Lehmann's and Ritz's bounds from two functions for a well between two plateaus

(a) A particle on the line has H = −d²/dx² + V with V = 8 tanh⁴x − (1/2) tanh x (ħ²/2m = 1). E₀ < E₁ < … are its levels. Enclose E₀ and E₁ with 2 × 2 matrices.
(b) As in (a), with V = 12 tanh⁴x − (1/2) tanh x.

Bounds, including those on roots, are rounded outwards (lower ones down, upper ones up). Percentage gaps come from the rounded numbers as printed.

(a) Put t = tanh x ∈ (−1, 1), so that t′ = 1 − t² and V = 8t⁴ − t/2, which tends to 17/2 on the left and 15/2 on the right.

Let E₂ mean the edge of the continuum if there is no third level. The Rosen–Morse potential V₀ = 12t² − t/2 has levels eₙ = 12 − (3 − n)² − (1/16)/(3 − n)² while 3 − n > 1/2, and a continuum from 23/2. Since
  V − V₀ + 9/2 = 8t⁴ − 12t² + 9/2 = 8(t² − 3/4)² ≥ 0
min–max gives E₂ ≥ 175/16 − 9/2 = 103/16 > 19/3.

Put K = H − 19/3, and take χ₁ = φ = (sech x)^(3/2) and χ₂ = tφ. Then Kχ₁ = (8t⁴ − 15t²/4 − t/2 − 29/6)φ and Kχ₂ = (8t⁵ − 35t³/4 − t²/2 + t/6)φ. Averaging over the normalized φ², (n + 3)⟨tⁿ⁺¹⟩ = n⟨tⁿ⁻¹⟩, so ⟨t⟩ = 0, ⟨t²⟩ = 1/4, ⟨t³⟩ = 0, ⟨t⁴⟩ = 1/8, ⟨t⁵⟩ = 0, ⟨t⁶⟩ = 5/64, ⟨t⁷⟩ = 0, ⟨t⁸⟩ = 7/128, ⟨t⁹⟩ = 0 and ⟨t¹⁰⟩ = 21/512. Then
  A₁₁ = (χ₁, Kχ₁) = ⟨8t⁴ − 15t²/4 − t/2 − 29/6⟩ = 1 − 15/16 − 29/6 = −229/48
  A₁₂ = (χ₁, Kχ₂) = ⟨8t⁵ − 35t³/4 − t²/2 + t/6⟩ = −1/8
  A₂₂ = (χ₂, Kχ₂) = ⟨8t⁶ − 35t⁴/4 − t³/2 + t²/6⟩ = 5/8 − 35/32 + 1/24 = −41/96
  B₁₁ = (Kχ₁, Kχ₁) = ⟨64t⁸ − 60t⁶ − 8t⁵ − 3037t⁴/48 + 15t³/4 + 73t²/2 + 29t/6 + 841/36⟩ = 7/2 − 75/16 − 3037/384 + 73/8 + 841/36 = 26945/1152
  B₁₂ = (Kχ₁, Kχ₂) = ⟨64t⁹ − 100t⁷ − 8t⁶ − 217t⁵/48 + 25t⁴/4 + 503t³/12 + 7t²/3 − 29t/36⟩ = −5/8 + 25/32 + 7/12 = 71/96
  B₂₂ = (Kχ₂, Kχ₂) = ⟨64t¹⁰ − 140t⁸ − 8t⁷ + 3803t⁶/48 + 35t⁵/4 − 8t⁴/3 − t³/6 + t²/36⟩ = 21/8 − 245/32 + 19015/3072 − 1/3 + 1/144 = 7669/9216
and the overlaps are S = [[1, 0], [0, 1/4]]. A is negative definite, with determinant 9317/4608.

Write E = 19/3 − s. Ritz's det(A + sS) = 0 is 1152s² − 7464s + 9317 = 0, with roots of at least 4.791 and 1.688. Lehmann's det(B + sA) = 0 is 21466368s² − 146241336s + 200833973 = 0, with roots of at most 4.906 and 1.908. The latter is Ritz's method for 1/K on the vectors Kχ, and gives lower bounds on E₀ and E₁, since K has no third negative level.

So 1.427 ≤ E₀ ≤ 1.543 and 4.425 ≤ E₁ ≤ 4.646, gaps of 3.7% and 7.1% of the numerical spacing. The uncertified numerical values are 1.4565 and 4.5911.

(b) Put t = tanh x ∈ (−1, 1), so that t′ = 1 − t² and V = 12t⁴ − t/2, which tends to 25/2 on the left and 23/2 on the right.

The Rosen–Morse potential V₀ = 130t²/9 − 4t/9 has levels eₙ = 130/9 − (10/3 − n)² − (4/81)/(10/3 − n)² while 10/3 − n > √2/3, and a continuum from 14. Since
  V − V₀ + 9/2 = 12t⁴ − 130t²/9 − t/18 + 9/2 = 12(t² − 3/5)² + (1 − t)(2t/45 + 1/10) + 2/25 ≥ 0
min–max gives E₂ ≥ 455/36 − 9/2 = 293/36 > 8.

Put K = H − 8, and take χ₁ = φ = e^(x/2) sech²x and χ₂ = tφ. Then Kχ₁ = (12t⁴ − 6t² + 3t/2 − 25/4)φ and Kχ₂ = (12t⁵ − 12t³ + 5t²/2 − t/4 − 1)φ. Averaging over the normalized φ², (n + 4)⟨tⁿ⁺¹⟩ = n⟨tⁿ⁻¹⟩ + ⟨tⁿ⟩, so ⟨t⟩ = 1/4, ⟨t²⟩ = 1/4, ⟨t³⟩ = 1/8, ⟨t⁴⟩ = 1/8, ⟨t⁵⟩ = 5/64, ⟨t⁶⟩ = 5/64, ⟨t⁷⟩ = 7/128, ⟨t⁸⟩ = 7/128, ⟨t⁹⟩ = 21/512 and ⟨t¹⁰⟩ = 21/512. Then
  A₁₁ = (χ₁, Kχ₁) = ⟨12t⁴ − 6t² + 3t/2 − 25/4⟩ = 3/2 − 3/2 + 3/8 − 25/4 = −47/8
  A₁₂ = (χ₁, Kχ₂) = ⟨12t⁵ − 12t³ + 5t²/2 − t/4 − 1⟩ = 15/16 − 3/2 + 5/8 − 1/16 − 1 = −1
  A₂₂ = (χ₂, Kχ₂) = ⟨12t⁶ − 12t⁴ + 5t³/2 − t²/4 − t⟩ = 15/16 − 3/2 + 5/16 − 1/16 − 1/4 = −9/16
  B₁₁ = (Kχ₁, Kχ₁) = ⟨144t⁸ − 144t⁶ + 36t⁵ − 114t⁴ − 18t³ + 309t²/4 − 75t/4 + 625/16⟩ = 63/8 − 45/4 + 45/16 − 57/4 − 9/4 + 309/16 − 75/16 + 625/16 = 293/8
  B₁₂ = (Kχ₁, Kχ₂) = ⟨144t⁹ − 216t⁷ + 48t⁶ − 6t⁵ − 45t⁴ + 321t³/4 − 10t² + t/16 + 25/4⟩ = 189/32 − 189/16 + 15/4 − 15/32 − 45/8 + 321/32 − 5/2 + 1/64 + 25/4 = 355/64
  B₂₂ = (Kχ₂, Kχ₂) = ⟨144t¹⁰ − 288t⁸ + 60t⁷ + 138t⁶ − 84t⁵ + 49t⁴/4 + 91t³/4 − 79t²/16 + t/2 + 1⟩ = 189/32 − 63/4 + 105/32 + 345/32 − 105/16 + 49/32 + 91/32 − 79/64 + 1/8 + 1 = 123/64
and the overlaps are S = [[1, 1/4], [1/4, 1/4]]. A is negative definite, with determinant 295/128.

Write E = 8 − s. Ritz's det(A + sS) = 0 is 24s² − 196s + 295 = 0, with roots of at least 6.176 and 1.99. Lehmann's det(B + sA) = 0 is 9440s² − 85192s + 162287 = 0, with roots of at most 6.293 and 2.733.

So 1.707 ≤ E₀ ≤ 1.824 and 5.267 ≤ E₁ ≤ 6.010, gaps of 3.0% and 19% of the numerical spacing. The uncertified numerical values are 1.7599 and 5.6764.